Extending a lower bound as orbitals are added: 7 electrons in 6 orbitals of SiCl at 1.87 Å

SiCl, with its nuclei 1.87 Å apart along z. We keep 7 electrons in 6 localized ROHF/cc-pVDZ orbitals of the doublet, and freeze the other 24. Filled in the mean field: 1 = s(Si), 2 = σ(Si–Cl), 3 = px(Cl). Half filled: 4 = px(Si). Empty: 5 = py(Si), 6 = σ*(Si–Cl).

Let a_p and b_p remove an up and a down electron from orbital p, and E_pq = a_p†a_q + b_p†b_q. Then H = Σ h_pq E_pq + ½ Σ (pq|rs) (E_pq E_rs − δ_qr E_ps) is defined by these rounded integrals, with h_pq = h_qp and (pq|rs) = (qp|rs) = (rs|pq). Any others are set to zero. That can drop small repulsion integrals, apart from their mean field, which we add to h. With that and the rounding, this H is only a model of the active space. Energies are in millihartree.
h11 = −2249, h22 = −3375, h33 = −2620, h44 = −1993, h55 = −2056, h66 = −2069, h12 = −170, h16 = −201, h26 = 127, h34 = 12
(11|11) = 430, (11|22) = 289, (11|33) = 225, (11|44) = 356, (11|55) = 364, (11|66) = 335, (22|22) = 670, (22|33) = 482, (22|44) = 305, (22|55) = 321, (22|66) = 427, (33|33) = 504, (33|44) = 259, (33|55) = 260, (33|66) = 336, (44|44) = 345, (44|55) = 315, (44|66) = 311, (55|55) = 362, (55|66) = 322, (66|66) = 364
(12|12) = 7, (13|13) = 4, (14|14) = 74, (15|15) = 76, (16|16) = 49, (23|23) = 61, (24|24) = 6, (25|25) = 7, (26|26) = 70, (34|34) = 26, (35|35) = 4, (36|36) = 15, (45|45) = 19, (46|46) = 20, (56|56) = 23
(11|16) = −26, (11|26) = 45, (11|34) = 35, (22|12) = 20, (22|16) = 70, (22|26) = −80, (22|34) = −19, (33|12) = 7, (33|16) = 50, (33|26) = −80, (33|34) = −55, (44|12) = 8, (44|16) = 10, (44|26) = 27, (44|34) = 27, (55|12) = 9, (55|16) = 13, (55|26) = 26, (55|34) = 20, (66|12) = 11, (66|16) = 22, (66|26) = −8, (66|34) = 5
(12|16) = 15, (12|26) = 9, (12|34) = 4, (13|14) = 14, (13|23) = 3, (13|24) = 3, (13|36) = 4, (13|46) = 6, (14|23) = 17, (14|24) = 5, (14|36) = 9, (14|46) = 15, (15|25) = 5, (15|56) = 18, (16|26) = −6, (16|34) = −2, (23|24) = 3, (23|36) = −14, (23|46) = 18, (24|36) = 6, (24|46) = 8, (25|56) = 7, (26|34) = 29, (35|45) = 3, (36|46) = 4

We have numbered the empty orbitals roughly in order of falling occupation, from a preliminary diagonalization of the whole active space. We begin with orbitals 1 to 5, dropping every term of H that has another, and then bring back orbital 6. H, E₀, the operators and the sums over orbitals always refer to the orbitals kept so far.

E₀ is the lowest energy of this finite-basis H for 7 electrons with total spin 1/2. ⟨H⟩ is linear in the moments γ_pq = ⟨E_pq⟩ and Γ(pq|rs) = ⟨E_pq E_rs⟩ − δ_qr γ_ps, the spin-free one- and two-electron reduced density matrices (RDMs). As H is real, we can take the state to be real, with γ_pq = γ_qp and Γ(pq|rs) = Γ(rs|pq) = Γ(qp|sr). Minimizing ⟨H⟩ over all values of the moments that meet a chosen set of necessary conditions is a semidefinite program, and gives a lower bound (the variational 2-RDM method, or bootstrap).

Our operators are the excitations E_pq, the triplet excitations M_pq = √6 b_p†a_q, the singlet pairs S_pq = b_q a_p + b_p a_q, the triplet pairs T_pq = √6 a_q a_p, the hole pairs S† and T†, and c_p = √2 a_p and c†. The square roots only clear fractions. Averaging a state over all directions of its spin leaves γ and Γ unchanged, so we always do so, for trial states too. Then γ and Γ determine the averages of our operators' products. Normal ordering gives
⟨E_pq†E_rs⟩ = δ_pr γ_qs + Γ(qp|rs)
⟨M_pq†M_rs⟩ = 3δ_pr γ_qs − Γ(qp|rs) − 2Γ(qs|rp)
⟨S_pq†S_rs⟩ = Γ(pr|qs) + Γ(ps|qr)
⟨T_pq†T_rs⟩ = Γ(pr|qs) − Γ(ps|qr)
For holes, add 2δ_pq w_rs + 2δ_rs w_pq − δ_ps w_rq − δ_rq w_ps to each Γ(pq|rs), where w = δ − γ.

The N-representability conditions that we impose are:
- Sum rules, two for the number of electrons and one for the total spin: Σ γ_pp = 7, Σ_r Γ(pq|rr) = 6γ_pq and Σ Γ(pq|qp) = −12.
- Box bounds: 0 ≤ γ_pp ≤ 2, 0 ≤ Γ(pp|qq) ≤ 4, and any other γ is within ±1 and Γ within ±2.
- ⟨A†A⟩ ≥ 0 for each single operator A above.
- The square O†O has ⟨O†O⟩ ≥ 0 for every real combination O of the operators in a chosen basis, so that their moment matrix ⟨A†B⟩ is positive semidefinite. It has a block for each type of operator, and the constant 1 counts as type E. Complete blocks give the P (S, T), Q (S†, T†) and G (E, M) conditions.

This H is small enough to diagonalize, so we do that first. To make a trial state, we take the main kets of the exact lowest state, and optimize and round their amplitudes. This trial state, which we don't normalize, gives an upper bound. In its kets, pq creates the singlet pair a_p†b_q† + a_q†b_p†, pp creates a_p†b_p†, and a lone p creates a_p†.
ψ = 100|11 22 33 4⟩ − 14|22 33 55 4⟩ − |12 33 55 4⟩
Its energy is U ≈ −11313.415, and its correlation energy, counted from its first ket, is 10.4. The orbitals hold 1.96, 2.00, 2.00, 1.00 and 0.04 electrons. By the gap we mean U minus the lower bound, and by a gain or loss a rise or fall of the lower bound. We also solve with complete blocks beforehand, and use that bound and E₀ to judge our progress and decide when to stop.

We start with the operators that come nearest to annihilating ψ, those whose ⟨A†A⟩ in ψ is under 0.3 times its average over all states with this number and spin:
Block E: all but the constant, E11, E22, E33, E41, E42, E43, E44, E51, E52, E53 and E54
Block M: all but M41, M42, M43, M44, M51, M52, M53 and M54
Block S: S15, S25, S35, S44, S45, S55
Block S†: all but S45† and S55†
Block T: T15, T25, T35, T45
Block T†: all but T45†
Block c: c5
Block c†: c1†, c2†, c3†
The bound is then −11518.1.

At each step we look for single operators or small groups that would rule out the current minimizer, and shortlist them, mainly by cheap estimates that use ψ. We try each candidate by solving again, and keep the one that raises the bound most per operator. Those that we show or work through are picked afterwards: the winner, and a sample that favours large gains and violations. Choices are made before rounding, and ties or very near ties are broken arbitrarily. Gains, losses and computed bounds follow from the rounded gaps, so a very small gain or loss shows as zero. Moments, matrix entries, weights and other diagnostics are each rounded from unrounded values, so they can disagree in the last digits, or show as zero when small. Numbers are computed in floating point unless they are called proved. Proved bounds are rounded outwards, and the windows between them come from the printed numbers, as do percentages. By the minimizer we mean the optimal moments, taken near their analytic centre if they aren't unique.

The dual solution is a certificate: it writes ⟨H⟩ as the bound plus nonnegative terms, such as weighted squares. A term's slack is its value in ψ, so the slacks add up to the gap and show where the bound, or ψ, falls short. In a tight certificate, an operator's square can therefore have a large weight only if the operator nearly annihilates ψ. A certificate's split into squares isn't unique, so squares that we quote in different places can come from different splits.

Step 1. The gap is 204.7. We try 32 candidates.
The off-diagonal moments that lower the minimizer's energy most, relative to ψ, are Γ(15|15) = −2 (−0.27 in ψ; coefficient 76 in ⟨H⟩, counting every term with this moment), Γ(33|34) = 1.00 (0.00 in ψ; coefficient −110 in ⟨H⟩) and Γ(22|34) = 2.00 (0.00 in ψ; coefficient −38 in ⟨H⟩).
As a check, we then solve for each operator not yet in block E, with these gains: the constant → 1.9; E11 → 1.9; E22 → 1.9; E33 → 1.9; E41 → 2.0; E42 → 1.9; E43 → 0.0; E44 → 1.9; E51 → 150.3; E52 → 32.4; E53 → 14.3; E54 → 12.0.
And for each not yet in block M: M41 → 2.0; M42 → 1.9; M43 → 2.1; M44 → 2.0; M51 → 150.8; M52 → 32.1; M53 → 14.1; M54 → 12.0.
And for each not yet in block S: S11 → 118.4; S12 → 18.4; S13 → 0.0; S14 → 0.0; S22 → 12.6; S23 → 0.0; S24 → 0.0; S33 → 7.6; S34 → 13.6.
And for each not yet in block S†: S45† → 1.9; S55† → 201.4.
And for each not yet in block T†: T45† → 1.9.
And for each not yet in block c†: c4† → 1.8; c5† → 0.0.
The best of these is also the best of our candidates. We keep S55†, which puts a singlet pair into py(Si). To see why S11† and S55† go together, note that S11†|22 33 55 4⟩ = S55†|11 22 33 4⟩. These kets have amplitudes −14 and 100 in ψ, so they cancel in S11† + 0.14 S55†. Its square averages to 0 in ψ, against 0.077 for S11† alone. The new certificate has S55† in the square of S11† + 0.15 S55† + 0.15 S44† + 0.13 S12† + …, with weight 123, and its cross terms with S55† supply all of the coefficient 76 of Γ(15|15) in ⟨H⟩.

Step 2. The gap is 3.30. We try 23 candidates.
Terms with most slack, taking at most one from each block: 1.0(2 − Γ(22|34)) has 2.0; the square of S14† + 0.38 S13† + 0.15 S24† + 0.08 S23† with weight 54 has 1.0.
As a check, we then solve for each operator not yet in block E, with these gains: the constant → 1.98; E11 → 1.99; E22 → 1.98; E33 → 1.98; E41 → 1.99; E42 → 1.99; E43 → 0.00; E44 → 1.98; E51 → 0.00; E52 → 0.00; E53 → 0.00; E54 → 0.00.
And for each not yet in block M: M41 → 1.99; M42 → 1.99; M43 → 2.00; M44 → 2.05; M51 → 0.00; M52 → 0.00; M53 → 0.00; M54 → 0.00.
And for each not yet in block S: S11 → 0.06; S12 → 0.01; S13 → 0.00; S14 → 0.00; S22 → 0.00; S23 → 0.00; S24 → 0.00; S33 → 0.00; S34 → 1.96.
And for each not yet in block S†: S45† → 1.98.
And for each not yet in block T†: T45† → 1.99.
And for each not yet in block c†: c4† → 1.99; c5† → 0.00.
The best of these is also the best of our candidates. We keep M44, which flips the spin in px(Si).

With 2 operators added, the gap is 1.251. We stop here, and accept this gap against the 1.175 that complete blocks would leave. We try removing each operator in turn, and drop 43 that add little. We keep these, with a gap of 1.284:
Block M: M11, M12, M21, M33, M34, M44, M55
Block S: S44, S55
Block S†: all but S35† and S45†
Block T†: T12†, T23†, T24†, T34†

The sum-of-squares certificate for the conditions that we chose, rounded to rational numbers and verified in exact arithmetic, proves E₀ ≥ −11314.700.

With the trial state, we have proved −11314.700 ≤ E₀ ≤ −11313.414, a window of 1.286, or 12% of ψ's correlation energy. Our earlier diagonalization gave E₀ ≈ −11313.520, so the lower bound is off by 1.180 and the upper by 0.106.

Now bring back orbital 6, σ*(Si–Cl). That can lower E₀, so the last lower bound need not hold.

As before, we first diagonalize H, solve with complete blocks, and make a trial state:
ψ = 100|11 22 33 4⟩ − 14|22 33 55 4⟩ − 4|11 33 66 4⟩ − 4|22 33 66 4⟩ + 2|11 26 44 3⟩ − 2|14 22 33 6⟩ − |11 22 66 4⟩ − |12 33 55 4⟩ − |12 33 66 4⟩ + |22 36 44 1⟩
Its energy is U ≈ −11319.798, and its correlation energy, counted from its first ket, is 16.8. The orbitals hold 1.96, 2.00, 2.00, 1.00, 0.04 and 0.01 electrons, each rounded separately.

With the basis that we have, the bound is −14925.

No operator in the basis acts on the new orbital yet. So for as long as box bounds account for over 30% of the gap, we try whole classes of operators that do, and keep the class that gains most per operator if it closes at least a fifth of the gap. The gap is 3605.
Terms with most slack: 132(2 + Γ(11|26)) has 265; 119(2 − Γ(11|16)) has 236.
Off the diagonal, the energy is lowered most by Γ(22|26) = 2 (0.00 in ψ; coefficient −160 in ⟨H⟩), Γ(26|33) = 2 (0.00 in ψ; coefficient −160 in ⟨H⟩) and Γ(16|22) = −2 (0.04 in ψ; coefficient 140 in ⟨H⟩).
add | gain
E16, E26, E36, E46, E56 | 40
E16, E26, E36, E46, E56, E61, E62, E63, E64, E65, E66 | 503
E61, E62, E63, E64, E65 | 5
M16, M26, M36, M46, M56 | 1053
M16, M26, M36, M46, M56, M61, M62, M63, M64, M65, M66 | 1752
M61, M62, M63, M64, M65 | 835
S16, S26, S36, S46, S56, S66 | 398
S16†, S26†, S36†, S46†, S56†, S66† | 2242
T16, T26, T36, T46, T56 | 57
T16†, T26†, T36†, T46†, T56† | 252
We keep S16†, S26†, S36†, S46†, S56† and S66†.

The gap is 1363.
Terms with most slack: 170(2 + Γ(23|36)) has 340; 68(2 − Γ(16|44)) has 136.
Off the diagonal, the energy is lowered most by γ26 = −1 (0.00 in ψ; coefficient 254 in ⟨H⟩), Γ(16|22) = −1.78 (0.04 in ψ; coefficient 140 in ⟨H⟩) and Γ(11|26) = −2 (0.00 in ψ; coefficient 90 in ⟨H⟩).
add | gain
E16, E26, E36, E46, E56 | 80
E16, E26, E36, E46, E56, E61, E62, E63, E64, E65, E66 | 160
E61, E62, E63, E64, E65 | 11
M16, M26, M36, M46, M56 | 611
M16, M26, M36, M46, M56, M61, M62, M63, M64, M65, M66 | 784
M61, M62, M63, M64, M65 | 295
S16, S26, S36, S46, S56, S66 | 115
T16, T26, T36, T46, T56 | 83
T16†, T26†, T36†, T46†, T56† | 967
We keep T16†, T26†, T36†, T46† and T56†.

The gap is 396.
Terms with most slack: 94(2 − Γ(13|36)) has 190; 20(2 + Γ(14|36)) has 40.
Off the diagonal, the energy is lowered most by Γ(26|33) = 1.75 (0.00 in ψ; coefficient −160 in ⟨H⟩), Γ(16|33) = −2 (0.04 in ψ; coefficient 100 in ⟨H⟩) and Γ(22|26) = 0.86 (0.00 in ψ; coefficient −160 in ⟨H⟩).
add | gain
E16, E26, E36, E46, E56 | 13
E16, E26, E36, E46, E56, E61, E62, E63, E64, E65, E66 | 49
E61, E62, E63, E64, E65 | 0
M16, M26, M36, M46, M56 | 259
M16, M26, M36, M46, M56, M61, M62, M63, M64, M65, M66 | 292
M61, M62, M63, M64, M65 | 79
S16, S26, S36, S46, S56, S66 | 45
T16, T26, T36, T46, T56 | 21
We keep M16, M26, M36, M46 and M56.

The gap is 136.7.
Slack in each block or other part of the certificate, leaving out any that rounds to zero: box bounds 50, single operators 8, M 8, S† 65, T† 6.
Terms with most slack: the square of S11† + 0.63 S22† + 0.58 S16† + 0.54 S55† + … with weight 28 has 34; 16(2 − Γ(16|34)) has 32; 6.0(2 + Γ(14|36)) has 12.
add | gain
E16, E26, E36, E46, E56 | 1.0
E16, E26, E36, E46, E56, E61, E62, E63, E64, E65, E66 | 21.8
E61, E62, E63, E64, E65 | 0.0
M61, M62, M63, M64, M65 | 18.4
M61, M62, M63, M64, M65, M66 | 32.8
S16, S26, S36, S46, S56, S66 | 18.8
T16, T26, T36, T46, T56 | 2.1
We keep M61, M62, M63, M64, M65 and M66.

We try the classes once more, but the one that gains most per operator would close less than a fifth of the gap, so we leave it out.

In tables, O combines the new operators, and perhaps some already in the basis, so that its square has a negative average at the minimizer.

Steps 1 and 2, showing only what we keep:
step | gap | add | O | ⟨O†O⟩ | in ψ | gain
1 | 103.9 | T13† | T13† − T36† | −5.6 | <0.01 | 67.6
2 | 36.3 | M31 | M31 + M46 | −0.45 | 0.018 | 4.9

If a square averages to −v at the minimizer, forcing it up to zero should raise the bound by about kv²/2, where k is its stiffness. A new operator often gains more than that, since it allows other squares too. One extra solve gives the stiffness of every square: 1/k = gᵀ(∇²Φ)⁻¹g, where g is the gradient of that average with respect to the independent moments, and Φ = −μ Σ log det is the interior-point solver's barrier, summed over the blocks and scalar inequalities, at the central path's point with μ = gap/200.

Step 3. The gap is 31.4. We try 31 candidates, and show 6.
Slack by part: single operators 4.9, M 9.6, S 0.1, S† 11.9, T† 4.9.
add | lowest eigenvector of the enlarged matrix | eigenvalue −v | eigenvector's square in ψ | k | kv²/2 | gain
E16, E26, E43 | 0.8 E16 − 0.6 E26 − 0.3 E43 | −0.21 | 0.091 | 210 | 4.6 | 10.7
M13 | 0.7 M13 + 0.6 M31 + 0.3 M64 − 0.2 M36 + … | −0.11 | 0.32 | 130 | 0.8 | 2.3
M32 | 0.6 M36 − 0.6 M31 + 0.4 M32 + 0.2 M46 + … | −0.061 | 0.0064 | 830 | 1.5 | 1.8
S26 | 0.7 S44 + 0.5 S55 − 0.4 S26 | −0.010 | 0.024 | 15 | <0.1 | 0.1
S34 | 0.8 S44 + 0.5 S55 + 0.2 S34 | −0.0083 | 0.076 | 13 | <0.1 | 0.1
T14† | 0.7 T14† + 0.5 T36† + 0.4 T13† − 0.3 T24† + … | −0.20 | 0.10 | 32 | 0.6 | 1.6
We keep E16, E26 and E43.

Step 4. The gap is 20.67. We try 30 candidates, and show 7.
Slack by part: single operators 0.7, E 2.6, M 8.5, S 0.2, S† 8.1, T† 0.6.
Terms with most slack: the square of M11 + 0.69 M16 − 0.63 M26 + 0.51 M34 + … with weight 31 has 4.2; the square of S11† + 0.85 S16† + 0.59 S26† + 0.38 S12† + … with weight 48 has 3.3; the square of E26 − 0.32 E16 + 0.15 E43 with weight 150 has 2.6.
add | eigenvector | −v | in ψ | k | kv²/2 | gain
E33, E34 | 0.7 E16 − 0.6 E34 − 0.3 E26 − 0.2 E43 + … | −0.12 | 0.11 | 260 | 1.9 | 2.56
E33, E34, E62 | 0.7 E34 − 0.6 E16 + 0.4 E26 + 0.2 E43 + … | −0.15 | 0.12 | 230 | 2.6 | 5.01
E62 | 0.9 E26 − 0.4 E16 + 0.2 E43 + 0.08 E62 | −0.014 | 0.018 | 16000 | 1.6 | 1.93
M41 | 0.8 M31 + 0.6 M46 + 0.1 M41 − 0.05 M64 + … | −0.070 | 0.062 | 450 | 1.1 | 1.35
M42 | 0.8 M36 + 0.6 M46 − 0.3 M31 − 0.05 M42 + … | −0.015 | 0.019 | 1500 | 0.17 | 0.30
S66 | 0.7 S55 + 0.6 S66 + 0.2 S44 | −0.18 | 0.070 | 45 | 0.73 | 0.71
T14† | 0.7 T14† + 0.6 T36† − 0.4 T24† + 0.1 T46† + … | −0.19 | 0.073 | 36 | 0.65 | 1.52
We keep E62, which moves an electron from σ(Si–Cl) to σ*(Si–Cl). Note that E26|11 33 66 4⟩ = E62|11 22 33 4⟩. These kets have amplitudes −4 and 100 in ψ, so they cancel in E26 + 0.04 E62. Its square averages to 0.0018 in ψ, against 0.0049 for E26 alone. The new certificate has E62 in the square of E26 − 0.27 E16 + 0.13 E43 + 0.06 E62, with weight 185, and its cross terms with E62 supply 24 of the coefficient 70 of Γ(26|26) in ⟨H⟩.

Step 5. The gap is 18.74. We try 31 candidates, and show 11.
(a) The minimizer has Γ(11|44) = 0.36 (1.96 in ψ) and Γ(14|41) = −0.18 (−0.98 in ψ; coefficient 74 in ⟨H⟩). For A = T14† and B = T36†,
⟨A†A⟩ = 6 − 3γ11 − 3γ44 + Γ(11|44) − Γ(14|41) = 0.03
⟨A†B⟩ = Γ(13|46) − Γ(16|43) = −0.14, ⟨B†B⟩ = 6 − 3γ33 − 3γ66 + Γ(33|66) − Γ(36|63) = 0.09
So O = A + 0.8B has ⟨O†O⟩ = −0.14, against 0.064 in ψ.
Adding T14† would give the enlarged matrix the lowest eigenvalue −0.18, whose eigenvector's square has stiffness 37, which suggests a gain of 0.60. It gains 1.34.
(b) The minimizer has Γ(16|34) = 0.30 (0.01 in ψ; coefficient −4 in ⟨H⟩). For A = E16, B = E43 and C = E61,
⟨A†A⟩ = γ66 + Γ(16|61) = 0.0577
⟨A†B⟩ = Γ(16|34) = 0.304, ⟨B†B⟩ = γ33 + Γ(34|43) = 1.79
⟨A†C⟩ = Γ(16|16) = −0.132, ⟨B†C⟩ = Γ(16|43) = 0.07, ⟨C†C⟩ = γ11 + Γ(16|61) = 1.94
So O = A − 0.17B + 0.07C has ⟨O†O⟩ = −0.0046, against 0.028 in ψ.
Adding E61 would give eigenvalue −0.010 and stiffness 3900, so we expect 0.20. It gains 0.62.
(c) The minimizer has γ44 = 0.24 (1.00 in ψ), Γ(16|34) = 0.30 (0.01 in ψ; coefficient −4 in ⟨H⟩), γ33 = 1.93, γ66 = 0.051, Γ(16|43) = 0.066, Γ(16|61) = 0.007, Γ(34|34) = −0.18 and Γ(34|43) = −0.14. For O = E16 − 0.7 E34 − 0.2 E43,
⟨O†O⟩ = [γ66 + Γ(16|61)] + 0.49[γ44 + Γ(34|43)] + 0.04[γ33 + Γ(34|43)] − 1.4Γ(16|43) − 0.4Γ(16|34) + 0.28Γ(34|34) = 0.058 + 0.049 + 0.072 − 0.092 − 0.120 − 0.050 = −0.083, against 0.041 in ψ.
Adding E34 would give eigenvalue −0.072 and stiffness 580, so we expect 1.5. It gains 2.05.
Gains from other candidates: E33 and E34 → 3.08; E34, E55 and E61 → 4.49; E34 and E61 → 3.33; M15 → 0.20; M41 → 1.31; S11 → 0.06; S66 → 0.76; T16 and T26 → 0.20.
We keep E34, which moves an electron from px(Si) to px(Cl). Since E34 puts an electron into the nearly full px(Cl), it nearly annihilates ψ, and its square averages to only 0.0011 there. The new certificate has E34 in the square of E16 − 0.63 E26 − 0.6 E34 − 0.22 E43 + …, with weight 41, and its cross terms with E34 supply 11 of the coefficient 26 of Γ(34|34) in ⟨H⟩.

Step 6. The gap is 16.69. We try 31 candidates, and show 12.
(a) The minimizer has Γ(16|44) = 0.31 (0.02 in ψ; coefficient 20 in ⟨H⟩) and Γ(11|34) = 0.25 (0.00 in ψ; coefficient 70 in ⟨H⟩). For A = M46, B = M31 and C = M41,
⟨A†A⟩ = 3γ66 − 2Γ(44|66) − Γ(46|64) = 0.04
⟨A†B⟩ = −Γ(13|46) − 2Γ(16|43) = −0.012, ⟨B†B⟩ = 3γ11 − 2Γ(11|33) − Γ(13|31) = 0.02
⟨A†C⟩ = 3γ16 − Γ(14|46) − 2Γ(16|44) = −0.51, ⟨B†C⟩ = −2Γ(11|34) − Γ(13|41) = −0.36, ⟨C†C⟩ = 3γ11 − 2Γ(11|44) − Γ(14|41) = 4.13
So O = A + 0.9B + 0.2C has ⟨O†O⟩ = −0.13, against 0.16 in ψ.
Adding M41 would give eigenvalue −0.089 and stiffness 150, so we expect 0.59. It gains 0.85.
(b) The minimizer has γ44 = 0.61 (1.00 in ψ) and Γ(16|34) = 0.19 (0.01 in ψ; coefficient −4 in ⟨H⟩). For A = E16, B = E34, C = E43 and D = E61,
⟨A†A⟩ = γ66 + Γ(16|61) = 0.046
⟨A†B⟩ = Γ(16|43) = 0.018, ⟨B†B⟩ = γ44 + Γ(34|43) = 0.065
⟨A†C⟩ = Γ(16|34) = 0.192, ⟨B†C⟩ = Γ(34|34) = −0.073, ⟨C†C⟩ = γ33 + Γ(34|43) = 1.41
⟨A†D⟩ = Γ(16|16) = −0.113, ⟨B†D⟩ = Γ(16|34) = 0.19, ⟨C†D⟩ = Γ(16|43) = 0.02, ⟨D†D⟩ = γ11 + Γ(16|61) = 1.94
So O = A − 0.7B − 0.2C + 0.1D has ⟨O†O⟩ = −0.019, against 0.044 in ψ.
Adding E61 would give eigenvalue −0.022 and stiffness 6900, so we expect 1.7. It gains 1.28.
Gains from other candidates: E11 → 0.91; E33 → 1.03; E44, E55 and E61 → 2.82; M14 → 0.50; M15 → 0.47; M22 → 0.30; M43 → 1.18; S66 → 0.99; T16 and T26 → 0.38; T14† → 0.68.
We keep E61, which moves an electron from s(Si) to σ*(Si–Cl).

Step 7. The gap is 15.41. We try 31 candidates, and show 6.
Slack by part: single operators 0.9, E 1.9, M 6.2, S 0.3, S† 5.7, T† 0.4.
Terms with most slack: the square of M16 + 0.97 M11 + 0.29 M26 + 0.27 M34 + … with weight 45 has 3.0; the square of S11† + 0.81 S16† + 0.43 S26† + 0.37 S12† + … with weight 61 has 2.3; the square of E26 − 0.43 E16 + 0.33 E34 + 0.15 E43 + … with weight 124 has 1.9.
add | eigenvector | −v | in ψ | k | kv²/2 | gain
E22, E44 | 0.7 E16 − 0.6 E44 − 0.3 E34 + 0.2 E22 + … | −0.33 | 0.044 | 16 | 0.87 | 2.74
E33, E44 | 0.7 E16 − 0.6 E44 − 0.3 E34 + 0.2 E33 + … | −0.33 | 0.041 | 16 | 0.87 | 2.89
E55 | 0.8 E16 + 0.6 E55 − 0.3 E34 + 0.1 E61 + … | −0.28 | 0.062 | 13 | 0.51 | 1.16
M15 | 0.8 M15 − 0.4 M56 − 0.3 M65 | −0.32 | 0.084 | 11 | 0.56 | 0.59
S66 | 0.7 S66 + 0.5 S44 + 0.5 S55 | −0.19 | 0.044 | 63 | 1.1 | 1.03
T14, T46 | 0.9 T46 + 0.3 T14 | −0.13 | 0.28 | 21 | 0.18 | 0.18
We keep E33 and E44. The new certificate has E33 in the square of E34 + 0.98 E26 − 0.93 E16 − 0.08 E33 + …, with weight 36.

Step 8. The gap is 12.52. We try 30 candidates, and show 9.
(a) The minimizer has Γ(15|56) = −0.22 (0.00 in ψ; coefficient 36 in ⟨H⟩) and Γ(14|36) = −0.31 (−0.02 in ψ; coefficient 18 in ⟨H⟩). For A = M16, B = M55 and C = M43,
⟨A†A⟩ = 3γ66 − 2Γ(11|66) − Γ(16|61) = 0.103
⟨A†B⟩ = −2Γ(15|56) − Γ(16|55) = 0.39, ⟨B†B⟩ = 3γ55 − 3Γ(55|55) = 1.82
⟨A†C⟩ = −2Γ(14|36) − Γ(16|34) = 0.49, ⟨B†C⟩ = −Γ(34|55) − 2Γ(35|54) = −0.06, ⟨C†C⟩ = 3γ33 − 2Γ(33|44) − Γ(34|43) = 4.58
So O = A − 0.2B − 0.1C has ⟨O†O⟩ = −0.035, against 0.036 in ψ.
Adding M43 would give eigenvalue −0.062 and stiffness 300, so we expect 0.58. It gains 1.14.
(b) The minimizer has Γ(15|65) = −0.08 (0.00 in ψ; coefficient 36 in ⟨H⟩), Γ(11|66) = 0, Γ(16|61) = 0 and Γ(55|55) = 0. For O = S16 + S55,
⟨O†O⟩ = [Γ(11|66) + Γ(16|61)] + 2Γ(55|55) + 4Γ(15|65) = 0.00 + 0.00 − 0.32 = −0.32, against 0.071 in ψ.
Adding S16 would give eigenvalue −0.20 and stiffness 38, so we expect 0.76. It gains 0.44.
Gains from other candidates: the constant → 0.38; E15, E56 and E65 → 0.96; M15 → 0.34; M24 → 0.33; S26 → 0.10; S66 → 0.92; T15† and T25† → 0.10.
We keep M43, which moves an electron from px(Cl) to px(Si) and flips its spin.

Step 9. The gap is 11.38. We try 30 candidates, and show 9.
Slack by part: box bounds 0.1, single operators 0.8, E 1.7, M 4.5, S 0.1, S† 3.9, T† 0.3.
add | eigenvector | −v | in ψ | k | kv²/2 | gain
E11 | 0.6 E34 − 0.5 E16 + 0.4 E26 + 0.3 E11 + … | −0.0064 | 0.017 | 1200 | 0.02 | 0.13
E15, E56, E65 | 0.7 E15 + 0.7 E56 + 0.3 E65 | −0.13 | 0.027 | 260 | 2.2 | 0.86
E55 | 0.7 E16 − 0.4 E34 − 0.4 E26 − 0.3 E55 + … | −0.012 | 0.029 | 890 | 0.06 | 0.22
M14 | 0.7 M46 + 0.6 M14 + 0.2 M31 − 0.1 M64 + … | −0.20 | 0.10 | 34 | 0.68 | 0.62
S11 | 0.8 S44 + 0.6 S55 + 0.1 S11 | −0.045 | 0.0040 | 140 | 0.14 | 0.16
S16 | 0.7 S16 + 0.5 S55 − 0.5 S44 | −0.23 | 0.021 | 41 | 1.1 | 0.47
S66 | 0.7 S66 + 0.5 S55 + 0.5 S44 | −0.20 | 0.044 | 70 | 1.4 | 1.05
T14† | 0.7 T24† − 0.6 T14† − 0.1 T23† + … | −0.12 | 0.035 | 26 | 0.19 | 0.16
T15†, T25† | 0.8 T25† + 0.6 T15† + 0.03 T56† | −0.13 | 0.013 | 27 | 0.23 | 0.19
We keep S66, which takes a singlet pair from σ*(Si–Cl). Since S66 takes an electron from the nearly empty σ*(Si–Cl), it nearly annihilates ψ, and its square averages to only 0.014 there. The new certificate has S66 in the square of S66 + 0.6 S55 + 0.45 S44, with weight 5.7, and its cross terms with S66 supply 10 of the coefficient 20 of Γ(46|46) in ⟨H⟩.

Step 10. The gap is 10.33. We try 30 candidates, and show 9.
Terms with most slack: the square of S11† + 0.7 S16† + 0.3 S12† + 0.28 S26† + … with weight 64 has 2.2; the square of E26 + 0.51 E34 − 0.49 E16 + 0.12 E43 + … with weight 106 has 1.6.
add | eigenvector | −v | in ψ | k | kv²/2 | gain
1 | 0.6 E16 − 0.4 E34 + 0.3 E33 − 0.6 + … | −0.0081 | 0.012 | 5800 | 0.19 | 0.51
E15, E51, E56 | 0.8 E56 + 0.6 E15 + 0.1 E51 | −0.10 | 0.011 | 380 | 1.9 | 0.84
M15 | 0.8 M56 − 0.6 M15 − 0.03 M65 | −0.22 | 0.052 | 42 | 1.0 | 0.55
S11 | 0.6 S44 + 0.6 S66 + 0.5 S55 + 0.1 S11 | −0.054 | 0.0070 | 430 | 0.63 | 0.49
S12 | 0.8 S66 + 0.5 S55 + 0.4 S44 − 0.05 S12 | −0.0046 | 0.042 | 1300 | 0.01 | 0.04
S16 | 0.7 S16 + 0.5 S55 − 0.5 S44 + 0.09 S66 | −0.22 | 0.019 | 50 | 1.2 | 0.65
S26 | 0.7 S44 + 0.7 S26 − 0.2 S55 − 0.1 S66 | −0.080 | 0.0089 | 67 | 0.21 | 0.24
S34 | 0.8 S66 + 0.6 S55 + 0.2 S34 + 0.2 S44 | −0.040 | 0.11 | 75 | 0.06 | 0.15
T15†, T25† | 0.7 T15† + 0.7 T25† + 0.03 T56† | −0.16 | 0.013 | 27 | 0.35 | 0.19
We keep S16, which takes a singlet pair from s(Si) and σ*(Si–Cl).

Step 11. The gap is 9.68. We try 29 candidates, and show 10.
add | eigenvector | −v | in ψ | k | kv²/2 | gain
1 | 0.6 E16 − 0.4 E34 + 0.3 E33 − 0.6 + … | −0.0085 | 0.012 | 6600 | 0.24 | 0.56
E12 | 0.9 E26 + 0.3 E12 − 0.2 E16 − 0.2 E44 + … | −0.0016 | 0.017 | 3900 | <0.01 | 0.05
E51, E56 | E56 + 0.1 E51 | −0.018 | 0.035 | 1200 | 0.19 | 0.17
M14 | 0.8 M31 + 0.5 M14 − 0.2 M36 + 0.08 M46 + … | −0.049 | 0.023 | 140 | 0.17 | 0.26
M14, M24 | 0.7 M24 + 0.5 M14 − 0.4 M46 + 0.2 M31 + … | −0.11 | 0.021 | 37 | 0.22 | 0.68
M22 | 0.6 M22 − 0.6 M16 + 0.2 M11 + 0.2 M34 + … | −0.013 | 0.0083 | 1600 | 0.14 | 0.24
S11 | 0.7 S66 + 0.6 S55 + 0.4 S44 + 0.1 S11 + … | −0.052 | 0.0052 | 590 | 0.80 | 0.52
S33 | 0.7 S66 + 0.6 S44 + 0.4 S55 + 0.05 S33 + … | −0.0082 | 0.036 | 550 | 0.02 | 0.07
T14† | 0.8 T24† − 0.6 T14† − 0.1 T23† + … | −0.10 | 0.034 | 29 | 0.15 | 0.17
T15†, T25† | 0.7 T25† + 0.7 T15† + 0.03 T56† | −0.15 | 0.014 | 30 | 0.34 | 0.21
We keep the constant.

With 36 operators added, the gap is 9.12. We stop here to keep the program small. We try removing each operator in turn, and drop M56, M65 and T56†, which add little. The gap is then 9.16.

The sum-of-squares certificate for the conditions that we chose, rounded to rational numbers and verified in exact arithmetic, proves E₀ ≥ −11328.96. These are some of its main squares:
weight | operator | slack
195 | E26 + 0.26 E34 − 0.2 E33 + 0.36 + … | 0.9
116 | S11† + 0.21 S16† + 0.17 S26† + 0.16 S55† + … | 0.7
91 | S22† − 0.57 S26† + 0.17 S33† + 0.09 S12† + … | 0.2
72 | M26 + 0.34 M16 + 0.13 M66 − 0.13 M21 + … | 0.7
32 | M16 + 0.34 M34 − 0.18 M55 − 0.17 M66 + … | 0.7
Note that S11†|22 33 55 4⟩ = S55†|11 22 33 4⟩. These kets have amplitudes −14 and 100 in ψ, so they cancel in S11† + 0.14 S55†. Its square averages to 0.0066 in ψ, against 0.083 for S11† alone.

With the trial state, we have proved −11328.96 ≤ E₀ ≤ −11319.79, a window of 9.17, or 55% of ψ's correlation energy. Our earlier diagonalization gave E₀ ≈ −11320.46, so the lower bound is off by 8.50 and the upper by 0.67.

Here is a summary, with the gaps that complete blocks would leave, alone and with the T1 and T2 conditions (⟨O†O + OO†⟩ ≥ 0 for every cubic O):
orbitals | operators kept | gap | with P, Q and G | with T1 and T2 too
5 | 26 | 1.284 | 1.175 | 0.107
6 | 59 | 9.16 | 5.05 | 1.063